Weighted clusters for a compass-type model on the J₁–J₂ simple cubic lattice, K = (−1, −0.5, −1)

Spins 1/2 with Pauli matrices σ = (X, Y, Z) sit on the infinite J₁–J₂ simple cubic lattice. Its 3D cell has one site (A), and A(1,0,0) is A shifted by (1,0,0) cells. Each cell's nine bonds form three symmetry classes:
class 1, K₁ = −1: x-bonds A–A(1,0,0), A–A(0,1,0), A–A(0,0,1) (first neighbours, making a connected net)
class 2, K₂ = −0.5: y-bonds A–A(1,1,0), A–A(1,0,1), A–A(0,1,1) (second neighbours, making separate nets)
class 3, K₃ = −1: z-bonds A–A(1,−1,0), A–A(1,0,−1), A–A(0,1,−1) (second neighbours, making sheets)
H = Σ K σᵞᵢσᵞⱼ counts each bond once. Here γ is the bond's own axis. Bound the ground-state energy per site, e.

Bounds are rounded outwards (lower ones down, upper ones up). Unless stated otherwise, gaps and percentages come from the printed numbers.

Let k₁, k₂, k₃ be the means of ⟨σᵞσᵞ⟩ over each class. Then e = −3k₁ − 1.5 k₂ − 3k₃. A site's half of its bonds splits by axis into anticommuting sums, with norms (3, 1.5, 3) at A. Their squares add, so e ≥ −√(3² + 1.5² + 3²) ≥ −4.5000.

Any state bounds e from above. These repeat a unit along the given cell vectors, perhaps with commuting or disjoint gates on top, so that interval arithmetic can evaluate them on the infinite lattice.
optimized unit | repeated by | e ≤
one unentangled spin | (1,0,0) (0,1,0) (0,0,1) | −3 + 10⁻⁶
one spin with 9 commuting gates exp(−iθSᶻSᶻ), one a bond, in local axes | (1,0,0) (0,1,0) (0,0,1) | −3.1716
one 16-site cluster | (2,2,0) (2,−1,1) (1,−1,−2) | −3.0755
one 15-site cluster joined by three 4-site and one 3-site gate | (2,−1,−2) (1,2,−1) (1,0,2) | −3.1138

For Anderson's cluster bound, spread one cell's total couplings, −3 for k₁, −1.5 for k₂ and −3 for k₃, over the matching terms in a cluster, to make an operator W. Averaged over its symmetry copies, ⟨W⟩ = e in the ground state, so e ≥ λ for its lowest eigenvalue λ. The weights can be tuned, and other terms added with weights that cancel over equivalent places, since neither changes that average. These are five of 38 clusters tried with tuned weights, each the best trade-off of bound and simplicity in its size range, except IV, picked as a weaker contrast:
I, A with five of its 18 neighbours: A, A(−1,0,0), A(0,−1,0), A(0,0,−1), A(0,1,0), A(0,0,1)
II, a tetrahedron with four of its 36 neighbours: A, A(1,0,0), A(0,0,1), A(1,0,1), A(1,1,0), A(1,−1,0), A(0,1,1), A(0,−1,1)
III, a tetrahedron with seven of its 37 neighbours: A, A(1,0,0), A(0,−1,0), A(0,0,1), A(1,0,1), A(1,−1,1), A(0,1,0), A(1,−1,0), A(0,−1,1), A(1,1,0), A(0,1,1)
IV, a tetrahedron with six of its 40 neighbours and one further site: A, A(1,−1,0), A(1,0,1), A(0,−1,1), A(−1,−1,0), A(0,−2,0), A(0,−1,−1), A(−1,−2,−1), A(1,0,0), A(0,0,1), A(1,−1,1)
V, a tetrahedron with eight of its 36 neighbours and two further sites: A, A(1,0,0), A(0,0,1), A(1,0,1), A(0,−1,0), A(1,1,1), A(0,1,0), A(1,−1,1), A(1,1,0), A(1,−1,0), A(0,1,1), A(0,−1,1), A(0,2,0), A(1,−2,1)

The table has certified lower bounds on e, with the number of free weights in brackets. The gap is from a row's best bound to the best trial state's energy, relative to that energy's magnitude, 3.1716.
cluster | sites | bonds by class | equal weights | tuned weights | added pair terms | added four-site terms | gap | seconds
I | 6 | 5+4+4 | −4.2331 | −4.0904 (5) | −4.0884 (15) | −4.0750 (99) | 28% | 0.5
II | 8 | 8+5+7 | −3.9593 | −3.8721 (4) | −3.6997 (12) | −3.6927 (60) | 16% | 2
III | 11 | 17+8+11 | −3.6758 | −3.6030 (19) | −3.5901 (72) | not run | 13% | 44
IV | 11 | 9+12+9 | −4.3641 | −3.8397 (5) | −3.6976 (18) | not run | 17% | 2
V | 14 | 22+11+15 | −3.6887 | −3.5544 (13) | −3.5119 (57) | not run | 11% | 66
On V, tuned weights close 26% of the gap from −3.6887 and added pair terms 8.2%.

Number the sites of V from 1 to 14. Each row's terms share its weight evenly.
for | terms | equal weight | mean in a ground state of that W | tuned weight
k₁ | 1–2, 1–3, 2–4, 3–4 | −6/11 | 0.630 | −1.12
k₁ | 1–5, 4–6 | −3/11 | 0.697 | −0.14
k₁ | 1–7, 4–8 | −3/11 | 0.648 | −0.31
k₁ | 2–9, 2–10, 3–11, 3–12 | −6/11 | 0.541 | −0.97
k₁ | 5–10, 5–12, 6–9, 6–11 | −6/11 | 0.605 | 0.03
k₁ | 7–9, 7–11, 8–10, 8–12 | −6/11 | 0.580 | −0.39
k₁ | 7–13, 8–14 | −3/11 | 0.547 | −0.1
k₂ | 1–4 | −3/22 | 0.073 | −0.28
k₂ | 1–9, 1–11, 4–10, 4–12 | −6/11 | 0.103 | −0.66
k₂ | 2–5, 2–6, 3–5, 3–6 | −6/11 | 0.188 | −0.44
k₂ | 5–8, 6–7 | −3/11 | 0.242 | −0.12
k₃ | 1–10, 1–12, 4–9, 4–11 | −0.8 | 0.516 | −1.2
k₃ | 2–3 | −0.2 | 0.459 | −0.43
k₃ | 2–7, 2–8, 3–7, 3–8 | −0.8 | 0.437 | −1.04
k₃ | 9–11, 10–12 | −0.4 | 0.619 | −0.12
k₃ | 9–13, 10–14, 11–13, 12–14 | −0.8 | 0.687 | −0.21
Equal weights let k₃ be 0.437 on 2–7 but 0.687 on the equivalent 9–13. Tuning gives these two terms the weights −0.26 and −0.053, and both means become 0.503 in a mixture of the tuned W's lowest states. With these rounded weights, interval Cholesky factorization proves W ≥ −3.5546, so e ≥ −3.5546. The table's −3.5544 comes from a separate certificate, with the weights tuned to seven decimals.

That optimum still tells apart operators that the lattice makes equivalent. Added terms equalize the sets (a), (b) and (c) in turn, each the best of up to four tried, using eight of the 44 further free weights.
set | added terms | mean just before its turn | weight
(a) | X₁X₈, X₄X₇ | 0.585 | −0.04
(a) | X₃X₉, X₃X₁₀, X₂X₁₁, X₂X₁₂ | 0.572 | −0.06
(a) | X₅X₁₄, X₆X₁₃ | 0.674 | 0.1
(b) | Y₁Y₁₀, Y₄Y₉, Y₄Y₁₁, Y₁Y₁₂ | −0.170 | −0.1
(b) | Y₂Y₃ | −0.139 | 0.03
(b) | Y₃Y₇, Y₃Y₈, Y₂Y₇, Y₂Y₈ | −0.162 | −0.11
(b) | Y₉Y₁₁, Y₁₀Y₁₂ | −0.119 | 0.31
(b) | Y₁₁Y₁₃, Y₁₂Y₁₄, Y₉Y₁₃, Y₁₀Y₁₄ | −0.192 | −0.13
(c) | X₁X₁₃, X₄X₁₄ | 0.544 | −0.16
(c) | X₅X₇, X₆X₈ | 0.612 | 0.13
(c) | X₉X₁₀, X₁₁X₁₂ | 0.584 | 0.03
The 16 earlier weights are now −1.08, −0.28, −0.43, −0.69, −0.06, −0.32, −0.14, −0.3, −0.77, −0.34, −0.09, −1.65, −0.31, −1.02, 0.38, −0.4. With this rounding, W ≥ −3.5366, so e ≥ −3.5366, a gain of 0.018. With unrounded weights, the three steps bring 27%, 47% and 26% of the gain. The table's −3.5119 comes from a separate certificate, with all 57 free weights tuned to seven decimals.

The best lower bound is the table's entry for V with added pair terms, whose certificate isn't printed. So −3.5119 ≤ e ≤ −3.1716, which is 0.1716 to 0.5119 below the unentangled state's −3.
uncertified mean | optimum of cluster V | best trial state | difference × coefficient in e
k₁ | 0.5992 | 0.9382 | −1.0170
k₂ | 0.1034 | 0.0328 | 0.1059
k₃ | 0.5196 | 0.1027 | 1.2507
The last column adds up to 0.3396, which differs from cluster V's gap of 0.3403 as its optimum's means are only approximate.

Retuning cluster III, without added terms, at other values of K₃ gives these bounds, beside its uncertified means:
K₃ | e ≥ | k₁ | k₂ | k₃
−1.75 | −5.4595 | 0.13 | 0.09 | 0.94
−1.5 | −4.7657 | 0.18 | 0.11 | 0.90
−1.25 | −4.1183 | 0.30 | 0.13 | 0.81
−0.75 | −3.3172 | 0.85 | 0.13 | 0.26
−0.5 | −3.1770 | 0.93 | 0.12 | 0.13
0 | −3.0705 | 0.97 | 0.11 | −0.03
Used as a trial state at another K₃, the original ground state has energy e + (3k₃)(K₃ + 1), which can't be below that row's bound. Since e ≤ −3.1716, K₃ = 0 gives k₃ ≥ (−3.0705 + 3.1716)/3 ≥ 0.033.